A particle in a polyiamond of 26 triangles

·· ·· ·· ·· ·· ·· ·· ▲A ▼B ▲C ▼D ▲E ·· ▲F
·· ·· ·· ·· ·· ·· ▲G ▼H ▲I ▼J ▲K ▼L ▲M ▼N
·· ·· ▼O ▲P ▼Q ▲R ▼S ▲T ▼U ·· ·· ·· ·· ··
▲V ▼W ▲X ▼Y ▲Z ·· ·· ·· ·· ·· ·· ·· ·· ··

These equilateral triangles of side 1 are joined along their common edges. Bound the lowest eigenvalue λ₁ of the continuum −∇² with hard walls. Is the uncorrected Crouzeix–Raviart level a lower bound?

Bounds are rounded outwards (lower ones down, upper ones up), and the tabulated levels μ are rounded down. Gaps and percentages come from the printed numbers.

The area is 13√3/2, so Faber–Krahn gives λ₁ ≥ 1.613. Along the three lattice directions, chord lengths ℓ are at most (4, 3, 2) in G, H, I, J, S, T and U; (3, 3, 2) in A, B, C and D; (4, 2, 2) in K, L, M and P. Each chord costs at least π²/ℓ², |∇ψ|² is 2/3 of the three squared derivatives' sum, and no triangle, listed or not, has a smaller Σ1/ℓ² than the first, so λ₁ ≥ (2π²/3)(1/16 + 1/9 + 1/4) ≥ 2.787.

Crouzeix–Raviart functions are linear on each triangle and match only at edge midpoints. Their lowest level μ obeys μu = 16u − 4s, where s sums u over the other edges of an edge's two triangles. By Collatz–Wielandt, the largest s/u for any positive u on the 28 inner edges bounds μ from below:

edge | u | s | s/u ≤
AB | 30 | 48 + 47 = 95 | 3.167
AH | 48 | 30 + 48 + 75 = 153 | 3.188
BC | 47 | 30 + 45 + 74 = 149 | 3.171
CD | 45 | 47 + 74 + 22 = 143 | 3.178
CJ | 74 | 47 + 45 + 84 + 60 = 236 | 3.190
DE | 22 | 45 + 24 = 69 | 3.137
EL | 24 | 22 + 33 + 21 = 76 | 3.167
FN | 3 | 8 | 2.667
GH | 48 | 48 + 29 + 75 = 152 | 3.167
GS | 29 | 48 + 20 + 24 = 92 | 3.173
HI | 75 | 48 + 48 + 84 + 58 = 238 | 3.174
IJ | 84 | 74 + 75 + 58 + 60 = 267 | 3.179
IU | 58 | 75 + 84 + 26 = 185 | 3.190
JK | 60 | 74 + 84 + 33 = 191 | 3.184
KL | 33 | 24 + 60 + 21 = 105 | 3.182
LM | 21 | 24 + 33 + 8 = 65 | 3.096
MN | 8 | 3 + 21 = 24 | 3.000
OP | 4 | 6 + 6 = 12 | 3.000
PQ | 6 | 4 + 6 + 9 = 19 | 3.167
PY | 6 | 4 + 6 + 4 + 4 = 18 | 3.000
QR | 9 | 6 + 20 = 26 | 2.889
RS | 20 | 29 + 9 + 24 = 62 | 3.100
ST | 24 | 29 + 20 + 26 = 75 | 3.125
TU | 26 | 58 + 24 = 82 | 3.154
VW | 1 | 2 | 2.000
WX | 2 | 1 + 4 = 5 | 2.500
XY | 4 | 6 + 2 + 4 = 12 | 3.000
YZ | 4 | 6 + 4 = 10 | 2.500

So μ ≥ 16 − 4×185/58 = 94/29, from IU. Liu's bound 1/λ₁ ≤ 1/μ + (0.1893h)² allows for what such functions miss on triangles of side h. With h = 1 it gives λ₁ ≥ 2.904. From above, take a continuous piecewise linear ψ with these values on the lattice with h = 1/2, where dots lie on the wall:

                                 ·   ·   ·   ·   ·       ·
                               ·  10  13  12   7   ·   ·   ·
                             ·  13  20  19  14   7   ·   0   ·
                           ·  12  19  18  13   8   3   1   ·
         ·   ·   ·   ·   ·   8  14  13   ·   ·   ·   ·   ·
           ·   0   0   1   3   7   7   ·
     ·   ·   ·   0   ·   ·   ·   ·   ·
   ·   0   0   0   0   ·
 ·   ·   ·   ·   ·   ·   ·

With Σψ² = 3246 and Σψψ′ = 7537 over neighbouring pairs, λ₁ ≤ 32(9738 − 7537)/(9738 + 7537) ≤ 4.078. On finer meshes, the same two methods give:

h | edges | μ | lower | upper | gap/upper | time
1/2 | 134 | 3.5996 | 3.487 | 4.070 | 14% | 10 ms
1/4 | 580 | 3.703 | 3.672 | 3.841 | 4.4% | 20 ms
1/8 | 2408 | 3.73664 | 3.7288 | 3.7786 | 1.3% | 40 ms
1/16 | 9808 | 3.7475 | 3.7455 | 3.7607 | 0.40% | 0.4 s (also bounding λ₂ to λ₅)

Given λ₂ ≥ 6.1 from the last mesh, Lehmann–Goerisch with 2473 quartic functions narrows this to 3.752910 ≤ λ₁ ≤ 3.752960.

At h = 1, μ ≈ 3.299. With λ₁ ≈ 3.7529, and from h = 1 to 1/16, μ/λ₁ − 1 is −12%, −4.1%, −1.3%, −0.43% and −0.14%. So μ isn't seen to exceed λ₁ on these meshes, though only Liu's term guarantees a bound. That term accounts for 42% of the slack at h = 1/2 and 27% at 1/16.